Sturmian bounds for He₄H₂⁹⁺ as a piece of the body-centred cubic lattice

Nuclei 1–6, of charges 2, 1, 2, 2, 1, 2, are fixed at (0,2,0), (1,1,1), (2,0,0), (2,2,0), (2,2,2) and (3,3,1), in units of 1/√3. An electron in ℝ³, at distances r₁, …, r₆ from them, has H = −½Δ − 2/r₁ − 1/r₂ − 2/r₃ − 2/r₄ − 1/r₅ − 2/r₆ in atomic units. We enclose its ground energy E.

Bounds are rounded outwards (lower ones down, upper ones up), and the ratios Mv/v up for E's lower bound and down for its upper one. Gaps and percentages of −E come from the printed bounds.

The point group Cs makes the sites within {1,3} equivalent. The table gives the distances Rᵢⱼ, the potential of the other charges Zⱼ, and ⟨H⟩ (rounded up) in each nucleus's own 1s orbital. Distances, overlaps and matrices are shown rounded, but used unrounded.
site | to 1 | to 2 | to 3 | to 4 | to 5 | to 6 | Σ Zⱼ/Rᵢⱼ | 1s energy
1 | 0 | 1 | 1.63 | 1.15 | 1.63 | 1.91 | 5.61 | −7.48
2 | 1 | 0 | 1 | 1 | 1 | 1.63 | 8.22 | −6.70
4 | 1.15 | 1 | 1.15 | 0 | 1.15 | 1 | 7.33 | −9.02
5 | 1.63 | 1 | 1.63 | 1.15 | 0 | 1 | 7.18 | −6.25
6 | 1.91 | 1.63 | 1.91 | 1 | 1 | 0 | 5.70 | −7.52
Site 4 gives E ≤ −9.02, and merging all 10 units of charge gives E ≥ −50.

In the inner product of −½Δ + k²/2, k/rᵢ = Σₙ Pᵢₙ/n, where Pᵢₙ projects on the n² Sturmians of shell n about site i (hydrogen orbitals, all with exponent k). So H ≥ −k²/2 exactly when K = Σ ZᵢPᵢₙ/n is at most k (Birman–Schwinger). Past shell N, replacing 1/n by 1/(N+1) raises K and gives a lower bound on E, while replacing it by 0 gives an upper bound. As Σₙ Pᵢₙ = 1, either leaves a finite matrix.

For N = 1, K ≤ 5 + ½Σ ZᵢPᵢ₁, and that sum's nonzero eigenvalues are those of Mᵢⱼ = S(Rᵢⱼ)Zⱼ, with the overlap S(R) = (1+kR)e^(−kR). For a positive v, the top one lies between the least and greatest (Mv)ᵢ/vᵢ (Collatz–Wielandt). At k = 6.1, S(1) = 0.016, S(1.15) = 0.0070, S(1.63) = 0.00052 and the rest are under 0.0005. Here are M, with its columns summed over equivalent sites, and a v:
M | 1,3 | 2 | 4 | 5 | 6 | v | Mv/v
1 | 2.001 | 0.016 | 0.014 | 0.001 | <0.001 | 1 | 2.032
2 | 0.064 | 1 | 0.032 | 0.016 | 0.001 | 1 | 1.113
4 | 0.028 | 0.016 | 2 | 0.007 | 0.032 | 1 | 2.083
5 | 0.002 | 0.016 | 0.014 | 1 | 0.032 | 1 | 1.064
6 | <0.001 | 0.001 | 0.032 | 0.016 | 2 | 1 | 2.049
So K ≤ 5 + 2.083/2 ≤ 6.1, and E ≥ −18.605.
For the upper bound, K ≥ Σ ZᵢPᵢ₁. At k = 2.85, S(1) = 0.223, S(1.15) = 0.160, S(1.63) = 0.054 and S(1.91) = 0.028. Here are M, with its columns summed over equivalent sites, and a v:
M | 1,3 | 2 | 4 | 5 | 6 | v | Mv/v
1 | 2.108 | 0.223 | 0.319 | 0.054 | 0.055 | 4 | 2.998
2 | 0.891 | 1 | 0.445 | 0.223 | 0.108 | 4 | 2.971
4 | 0.639 | 0.223 | 2 | 0.160 | 0.445 | 7 | 2.878
5 | 0.215 | 0.223 | 0.319 | 1 | 0.445 | 3 | 3.071
6 | 0.110 | 0.054 | 0.445 | 0.223 | 2 | 5 | 2.888
So K reaches 2.878 ≥ 2.85, and E ≤ −4.06125.

More shells, with k tuned, give these bounds in interval arithmetic. Only functions invariant under Cs are needed, as the ground state is positive.
N | functions | tail 10/(N+1) | lower | upper | gap/(−E) | time
1 | 5 | 5 | −18.2 | −4.1 | 147% | 40 ms
2 | 21 | 10/3 | −11.6 | −6.3 | 55% | 20 ms
3 | 54 | 5/2 | −10.1 | −8.1 | 21% | 40 ms
4 | 110 | 2 | −9.76 | −9.22 | 5.6% | 30 ms
6 | 315 | 10/7 | −9.66 | −9.55 | 1.1% | 0.1 s
8 | 684 | 10/9 | −9.636 | −9.587 | 0.51% | 0.7 s
11 | 1650 | 5/6 | −9.626 | −9.605 | 0.22% | 4.9 s
From N = 6 to 11 the gap falls like N^−2.7. The upper bound passes site 4's −9.02 by N = 4. An uncertified Ritz calculation in 330 Gaussians gives −9.618.

A cut only misprices the weight beyond it. Here, uncertified, are the N = 11 trial state's weights ⟨Pᵢₙ⟩ in percent, the Gaussians' ⟨1/rᵢ⟩ = −∂E/∂Zᵢ, and the same derivative of the N = 2 lower bound.
site | n=1 | 2 | 3 | 4 | 5 | n>5 | ⟨1/rᵢ⟩ | at N=2
1 | 6.6 | 16.6 | 32.3 | 30.1 | 9.4 | 5.0 | 0.976 | 1.71
2 | 12.7 | 33.1 | 34.9 | 12.9 | 2.9 | 3.5 | 1.23 | 1.52
4 | 47.8 | 34.8 | 13.3 | 2.6 | 0.5 | 1.0 | 1.93 | 2.91
5 | 5.0 | 20.6 | 37.9 | 26.8 | 5.3 | 4.4 | 0.986 | 1.46
6 | 7.6 | 17.9 | 31.7 | 27.9 | 10.2 | 4.7 | 1.01 | 2.11
So ⟨−½Δ⟩ ≈ −9.618 + 4×0.976 + 1.23 + 2×1.93 + 0.986 + 2×1.01 ≈ 2.4. Cutting only some sites from 8 shells to 2 drops the lower bound from −9.636 to −10.43 for {1,3} (8.3% of −E), −9.959 for {6} (3.4%), −9.758 for {5} (1.3%), −9.709 for {2} (0.76%) and −9.674 for {4} (0.40%).